Beyond T2 with three-electron density matrices: BCN with C–N at 2 Å, (6e, 6o)

The model geometry is linear, with these bond lengths in Å: B–C 1.58; C–N 1.16. From there C–N is set to 2 Å, the pieces moving rigidly. H is the Coulomb Hamiltonian of 6 electrons in the 6 natural orbitals of a ¹A₁ CASSCF/cc-pVDZ solution, with 6 inner orbitals (6 a₁) kept full. This finite model is defined by its integrals in double precision, and its lower bounds say nothing about the continuum.

Orbitals (C2v labels; main atomic weights):
1 (a₁): σ(C–N); N 2p 49%, C 2p 34%
2 (b₁), 3 (b₂): π(C–N); N 2p 52%, C 2p 42%
4 (b₁), 5 (b₂): π*(C–N); N 2p 48%, C 2p 45%
6 (a₁): σ*(C–N); N 2p 50%, C 2p 27%

The determinant Φ with occupations |222000⟩ lies at −116.3777 hartree. E is H's lowest singlet eigenvalue, in millihartree (mEh) from there, and −E will be called the correlation energy. How much of the gap that the two-electron conditions leave do the four three-electron conditions close, and which of them matter?

Energy bounds are rounded outwards (lower ones down, upper ones up). The gaps and percentages that follow come from the printed numbers, except the last sentence's shares, which are rounded to add up to 100%.

⟨H⟩ is linear in the one- and two-electron density matrices (the moments), so its minimum under conditions that every state obeys is a lower bound, here certified in interval arithmetic. The minimizing moments are called the optimum. With annihilators a, occupations n = a†a and their total N, ⟨B†B⟩ ≥ 0 for any linear combination B of monomials aa (D), a†a† (Q) or a†a (G). For aaa (T1) or a†aa (T2), the three-electron terms cancel in ⟨B†B + BB†⟩ ≥ 0. The moments are spin-invariant, and obey the sum rules ⟨X(N − 6)⟩ = ⟨XS_z⟩ = 0 for X = 1 or a†a.

Full CI (55 ¹A₁ functions) gives a state Ψ with the leading weights |222000⟩ 0.408, |211110⟩ 0.128, |202200⟩ 0.121, |220020⟩ 0.121, |200220⟩ 0.051, |112101⟩ 0.035. With such a weight, Φ may lie well above the Hartree–Fock determinant, which would make relative gaps look smaller. Ψ proves E ≤ −366.898 and is numerically exact, so a lower bound's gap to that is its own slack. With two-electron moments alone:
conditions | E ≥ | gap | gap over −E | seconds
DQG | −381.77 | 14.872 | 4.1% | 0.09
DQG+T1 | −373.76 | 6.862 | 1.9% | 0.2
DQG+T1+T2 | −370.01 | 3.112 | 0.85% | 0.6

T1 and T2 each ask only that a sum of two squares be positive. With three-electron moments as further unknowns, each square can be held positive alone: ⟨B†B⟩ ≥ 0 for B of type aaa (D3) and a†a†a† (Q3), which add up to T1, and a†aa (E3) and a†a†a (F3), which add up to T2. The sum rules, now also with X = a†a†aa, tie the 20 electron triples to the 15 pairs. The unknowns grow from 120 to 835, and the new conditions are matrices of these sizes, by spatial symmetry.
operators | a₁ | a₂ | b₁ | b₂
D3, Q3, spin 1/2 | 18 | 16 | 18 | 18
D3, Q3, spin 3/2 | 4 | 8 | 4 | 4
E3, F3, spin 1/2 | 56 | 48 | 56 | 56
E3, F3, spin 3/2 | 22 | 24 | 22 | 22

Each line below adds some of them to DQG+T1+T2. An eigenvalue is the least value of a condition's mean square over B with coefficients of norm 1, and the last column has those below −10⁻⁵ of the conditions left out, at the optimum found. That optimum is uncertified. Its three-electron moments do not enter ⟨H⟩ and need not be unique, so one violated inequality can sometimes be mended at no cost, even where the whole condition cannot.
added | E ≥ | gap over −E | share of the DQG+T1+T2 gap closed | seconds | eigenvalues
D3 and Q3 | −369.98 | 0.84% | 1.0% | 1.6 | E3 −0.026, F3 −0.027
E3 | −367.438 | 0.15% | 83% | 2.3 | D3 −0.00009, Q3 −0.00025, F3 −0.00087
F3 | −367.444 | 0.15% | 82% | 2.2 | D3 −0.00023, Q3 −0.00013, E3 −0.00096
E3 and F3 | −367.290 | 0.11% | 87% | 2.8 | Q3 −0.00002
all four | −367.290 | 0.11% | 87% | 3.0 | –

With D3 and Q3, the optimum violates F3, for example on orbitals 1 [σ(C–N)], 2, 3 [π(C–N)] and 4 [π*(C–N)]. Take B₁ = a†₂↑a†₄↑a₂↓, B₂ = a†₃↑a†₄↑a₃↓ and B₃ = a†₁↑a†₄↑a₁↓.
rounded mean of | Ψ | optimum
B₁†B₁ = (1−n₂↑)n₂↓(1−n₄↑) = n₂↓ − n₂↑n₂↓ − n₂↓n₄↑ + n₂↑n₂↓n₄↑ | 0.0610 | 0.0582
B₂†B₂ = (1−n₃↑)n₃↓(1−n₄↑) | 0.0359 | 0.0346
B₃†B₃ = (1−n₁↑)n₁↓(1−n₄↑) | 0.0277 | 0.0306
B₁†B₂ = (1−n₄↑)a†₂↓a†₃↑a₃↓a₂↑ | −0.0289 | −0.0286
B₁†B₃ = (1−n₄↑)a†₁↑a†₂↓a₂↑a₁↓ | −0.0124 | −0.0127
B₂†B₃ = (1−n₄↑)a†₁↑a†₃↓a₃↑a₁↓ | −0.0168 | −0.0225
For B = B₁ + 2B₂ + 2B₃, the last column gives ⟨B†B⟩ = 0.0582 + 4×0.0346 + 4×0.0306 − 4×0.0286 − 4×0.0127 − 8×0.0225 = −0.0262, against 0.0158 in Ψ. T2 lets this pass, because the optimum's ⟨BB†⟩ is about 0.062, which makes up for it. Imposing this 3×3 block alone gains next to nothing.

The optima can be compared with Ψ. In this selection, n with no arrow counts both spins, and S is an orbital's spin.
rounded mean of | Ψ | all four | DQG+T1+T2 | DQG
n₁ | 1.762 | 1.762 | 1.763 | 1.779
n₂, n₃ | 1.388 | 1.393 | 1.415 | 1.402
n₄, n₅ | 0.612 | 0.607 | 0.584 | 0.595
n₆ | 0.239 | 0.239 | 0.238 | 0.227
a†₄↑a†₄↓a₂↓a₂↑ | −0.351 | −0.351 | −0.347 | −0.328
a†₆↑a†₆↓a₁↓a₁↑ | −0.231 | −0.232 | −0.229 | −0.248
a†₆↑a†₆↓a₂↓a₂↑ | −0.016 | −0.015 | −0.016 | −0.062
S₂·S₃ | −0.087 | −0.088 | −0.087 | −0.099
S₂·S₅ | −0.051 | −0.048 | −0.043 | −0.102

So −367.290 ≤ E ≤ −366.898. The three-electron conditions divide the gap by about 3.112/0.392 = 7.9, for 5.0 times the run time. What is left is the sum of the certificate's squares in Ψ. In the one found, before rounding, E3 holds 53% and F3 holds 47%.